The equation of state of the t–J model on the square bilayer

Spin-½ electrons move on an infinite two-dimensional lattice with sites A and B in each cell, and the operators c are projected so that no site is doubly occupied. Each cell's bonds, with the far end's cell offset in brackets, are of two types:
  α: A–A(1,0), B–B(1,0), A–A(0,1), B–B(0,1)
  β (between the layers): A–B
Each site has five bonds.

  H = Σ_bonds [−t T_ij + J(S_i·S_j − (1/4) n_i n_j)],

with T_ij = Σ_σ (c†_iσ c_jσ + h.c.), n_i = n_i↑ + n_i↓ and S_i the spin at i. Here t = 1 and J = 2. Let e(n) be the ground-state energy per site at n electrons per site. What do bounds on it prove about the chemical potential, the charge gap at n = 1/2 and phase separation?

Bounds are rounded outwards (lower ones down, upper ones up), the lines' intercepts down and trial values Φ up; a tiny safety margin can shift even round values. Percentages come from the printed numbers.

Lower bounds come from Anderson's argument. In a symmetry-averaged state equivalent terms have equal means, so one cell of H − μ Σ n_i has the same mean as any cluster operator h with the same total coefficient for each type of term. That mean is at least the lowest level of h over all particle numbers. All sites are equivalent. The coefficients are optimized on the sites A00 A01 B01 A02 A11, and then on A01 B01 A10 B10 A11 B11 A12 B12 A21 B21, in 2 s a point. Sites are named by position, so B10 is site B of cell (1,0). Upper bounds are from mean-field states or strips in matrix-product states of bond dimension up to 64. The gap between the two is given relative to the energy that the upper bound gains over uncorrelated sites, filled at random.

At n = 1/2, with sites numbered from 1 as listed, the coefficients on five sites, at μ = −1.87, round to
  h = −4(T_12 + T_24 + T_25)/3 − T_23 + 8(S_1·S_2 + S_2·S_4 + S_2·S_5)/3 + 2 S_2·S_3 − 2(n_1 n_2 + n_2 n_4 + n_2 n_5)/3 − 0.5 n_2 n_3 + 0.24(n_1 + n_4 + n_5)/3 + 3.43 n_2 + 0.07 n_3.
With 0, 1, 2, … electrons the lowest levels are about 0.00, −1.27, −2.533, −2.533, −2.495, −2.530. The proved minimum gives e ≥ [−2.5332 − 1.87]/2 ≥ −2.202.

The table's other lower bounds, including all those on 10 sites, come from separate certificates that are not shown. Unless stated otherwise, what follows uses the better lower bound in each row. Each certificate holds at every density, as a line of slope μ below e(n).
n | lower bound, 5 sites | lower bound, 10 sites | upper bound | uncorrelated sites | gap | the better bound's line
1/6 | −0.834 | −0.834 | −0.616 | −0.035 | 38% | −0.001 − 5n
1/4 | −1.251 | −1.169 | −0.840 | −0.078 | 43% | −0.336 − 3.333n
1/3 | −1.667 | −1.445 | −1.027 | −0.139 | 47% | −0.343 − 3.307n
1/2 | −2.202 | −1.893 | −1.377 | −0.313 | 48% | −0.773 − 2.241n
2/3 | −2.513 | −2.264 | −1.739 | −0.556 | 44% | −0.785 − 2.219n
3/4 | −2.669 | −2.448 | −1.944 | −0.703 | 41% | −0.789 − 2.213n
5/6 | −2.824 | −2.633 | −2.128 | −0.868 | 40% | −0.793 − 2.209n
Exactly, e(0) = 0.

Since e is convex, its slopes on either side of n lie between those of any chords to a lower and a higher density. The best chords give:
  n = 1/6: μ ≥ (−0.834 − 0)/(1/6) ≥ −5.01 and μ ≤ (−2.128 + 0.834)/(2/3) ≤ −1.94
  n = 1/4: μ ≥ (−1.169 − 0)/0.25 ≥ −4.68 and μ ≤ (−2.128 + 1.169)/(7/12) ≤ −1.64
  n = 1/3: μ ≥ (−1.445 − 0)/(1/3) ≥ −4.34 and μ ≤ (−2.128 + 1.445)/0.5 ≤ −1.36
  n = 1/2: μ ≥ (−1.893 − 0)/0.5 ≥ −3.79 and μ ≤ (−2.128 + 1.893)/(1/3) ≤ −0.70
  n = 2/3: μ ≥ (−2.264 + 0.616)/0.5 ≥ −3.30 and μ ≤ (−2.128 + 2.264)/(1/6) ≤ 0.82
  n = 3/4: μ ≥ (−2.448 + 0.616)/(7/12) ≥ −3.15 and μ ≤ (−2.128 + 2.448)/(1/12) ≤ 3.84
  n = 5/6: μ ≥ (−2.633 + 0.616)/(2/3) ≥ −3.03
The charge gap at n = 1/2, the jump of the slope, is at most −0.70 + 3.79 = 3.09. Chords cannot show that it is positive.

If two densities coexist, e is linear between them. That rules out this pair, and any that enclose it:
  0 and 2/3: mixed with weights 3/4 and 1/4, they have energy at least −0.566, but e(1/6) ≤ −0.616.

At a given μ the density minimizes e − μn. A line a + sn and a trial value Φ of e − μn then require a + (s − μ)n ≤ Φ.
  At μ = −4.4 the state with n = 0 reaches 0.000, so n ≤ (0.000 + 0.343)/(−3.307 + 4.4) ≤ 0.32.
  At μ = −3.9 the state with n = 0 reaches 0.000, so n ≤ (0.000 + 0.773)/(−2.241 + 3.9) ≤ 0.47.
  At μ = −3.3 the state with n = 1/6 reaches −0.066, so n ≥ (−0.066 + 0.001)/(−5 + 3.3) ≥ 0.03 and n ≤ (−0.066 + 0.785)/(−2.219 + 3.3) ≤ 0.67.
  At μ = −2.8 the state with n = 1/6 reaches −0.149, so n ≥ (−0.149 + 0.001)/(−5 + 2.8) ≥ 0.06.